Three quarks of masses 3, 3 and 5 with linear forces alone

In the 3D continuum (ħ = 1), with no exchange symmetry imposed, H = p₁²/6 + p₂²/6 + p₃²/10 + Σ rᵢⱼ. Bound the lowest energy E at zero total momentum.

Final and intermediate bounds are rounded outwards (lower ones down, upper ones up), with their coefficients rounded in the safe direction. Gaps come from the printed numbers.

1. Sharing the kinetic energy. Each of these momenta is conjugate to its pair's separation, and is squared using p₁ + p₂ + p₃ = 0:
k₁₂ = p₁/2 − p₂/2, k₁₂² = p₁²/2 + p₂²/2 − p₃²/4
k₁₃ = 0.6p₁ − 0.4p₃, k₁₃² = 0.6p₁² − 0.24p₂² + 0.4p₃²
k₂₃ = 0.6p₂ − 0.4p₃, k₂₃² = −0.24p₁² + 0.6p₂² + 0.4p₃²
The kinetic energy is at least 0.199k₁₂² + 0.186k₁₃² + 0.186k₂₃², term by term:
p₁²: (1/2)·0.199 + 0.6·0.186 − 0.24·0.186 ≤ 1/6
p₂²: (1/2)·0.199 − 0.24·0.186 + 0.6·0.186 ≤ 1/6
p₃²: −(1/4)·0.199 + 0.4·0.186 + 0.4·0.186 ≤ 0.1

2. The pairs. H is at least the sum of three pair Hamiltonians, each its ak² plus its potential. If φu > 0 and Q = r(h − ε)(φu)/φ ≥ 0, then h ≥ ε, by Barta's inequality. The polynomial u is the series solution of Q = 0, cut off and rounded down.
As 0.199 ≥ 1/5.03, pair 12 is at least h/5.03, with h = −∇² + 5.03r.
ε = 6.67, φ = exp(−3.3r): Q = −ru″ − (2 − 6.6r)u′ + (6.6 − 17.56r + 5.03r²)u.
Then u = 1 + 3.3r + 4.33r² + 2.73r³ gives Q ≥ 0.02r + 0.056r² + 12.63r³ − 26.16r⁴ + 13.73r⁵ ≥ 0, as 26.16² ≤ 4·12.63·13.73.
As 0.186 ≥ 1/5.38, pairs 13 and 23 are each at least h/5.38, with h = −∇² + 5.38r.
ε = 6.98, φ = exp(−3.4r): Q = −ru″ − (2 − 6.8r)u′ + (6.8 − 18.54r + 5.38r²)u.
Then u = 1 + 3.4r + 4.61r² + 3.03r³ gives Q ≥ 0.04r + 0.028r² + 15.23r³ − 31.38r⁴ + 16.30r⁵ ≥ 0, as 31.38² ≤ 4·15.23·16.30.
So E ≥ 6.67/5.03 + 6.98/5.38 + 6.98/5.38 ≥ 3.920.

3. A Gaussian. Take ψ = exp(−(2r₁₂² + 3r₁₃² + 3r₂₃²)/2), and read its coefficients as conductances, with Laplacian
L = [5, −2, −3; −2, 5, −3; −3, −3, 6].
With node 3 grounded, its inverse is [5, 2; 2, 5]/21.
The resistances Rᵢⱼ are 6 (12), 5 (13) and 5 (23), over 21. Each component of rᵢⱼ has the variance Rᵢⱼ/2, so ⟨r⟩ = 2√(R/π) and ⟨1/r⟩ = 2/√(πR), while ⟨pᵢ²⟩ = 3Lᵢᵢ/2. The kinetic energy is (3/4)(5/3 + 5/3 + 6/5) = 3.4, and Σ⟨r⟩ = 2(√6 + √5 + √5)/√(21π) ≤ 1.7044.

4. The upper bound. Stretching that state by t gives ⟨H⟩ ≤ 3.4/t² + 1.7044t. At t = 1.6, E ≤ 4.056.

Result: 3.920 ≤ E ≤ 4.056. The gap is 10.2% of the trial state's kinetic energy, 3.4/1.6² ≈ 1.33. Exact pair levels, which guided each ε, would give 4.033, and a basis of Gaussians gives 4.045 (both uncertified).

Second case. With no exchange symmetry imposed, H = p₁²/6 + p₂²/6 + p₃²/10 + Σ (rᵢⱼ − 1/(10rᵢⱼ)).

1. Sharing the kinetic energy. As in the last case.

2. The pairs.
As 0.199 ≥ 1/5.03, pair 12 is at least h/5.03, with h = −∇² − 0.503/r + 5.03r.
ε = 5.93, φ = exp(−3.4r): Q = −ru″ − (2 − 6.8r)u′ + (6.297 − 17.49r + 5.03r²)u.
Then u = 1 + 3.14r + 3.93r² + 2.35r³ gives Q ≥ 0.017 + 0.05458r + 0.1066r² + 9.796r³ − 21.34r⁴ + 11.82r⁵ ≥ 0, as 21.34² ≤ 4·9.796·11.82.
As 0.186 ≥ 1/5.38, pairs 13 and 23 are each at least h/5.38, with h = −∇² − 0.538/r + 5.38r.
ε = 6.16, φ = exp(−3.4r): Q = −ru″ − (2 − 6.8r)u′ + (6.262 − 17.72r + 5.38r²)u.
Then u = 1 + 3.13r + 3.86r² + 2.21r³ gives Q ≥ 0.002 + 0.00406r + 0.06372r² + 7.363r³ − 18.40r⁴ + 11.88r⁵ ≥ 0, as 18.40² ≤ 4·7.363·11.88.
So E ≥ 5.93/5.03 + 6.16/5.38 + 6.16/5.38 ≥ 3.468.

3. A Gaussian. Take ψ = exp(−(2r₁₂² + 3r₁₃² + 3r₂₃²)/2), and read its coefficients as conductances, with Laplacian
L = [5, −2, −3; −2, 5, −3; −3, −3, 6].
With node 3 grounded, its inverse is [5, 2; 2, 5]/21.
The resistances Rᵢⱼ are 6 (12), 5 (13) and 5 (23), over 21. The kinetic energy is (3/4)(5/3 + 5/3 + 6/5) = 3.4, Σ⟨1/r⟩ = 2√(21/π)·(1/√6 + 1/√5 + 1/√5) ≥ 6.7359, and Σ⟨r⟩ = 2(√6 + √5 + √5)/√(21π) ≤ 1.7044.

4. The upper bound. Stretching that state by t gives ⟨H⟩ ≤ 3.4/t² + 1.7044t − 0.67359/t. At t = 1.5, E ≤ 3.619.

Result: 3.468 ≤ E ≤ 3.619. The gap is 10.0% of the trial state's kinetic energy, 3.4/1.5² ≈ 1.51. Exact pair levels would give 3.582, and a basis of Gaussians gives 3.598 (both uncertified).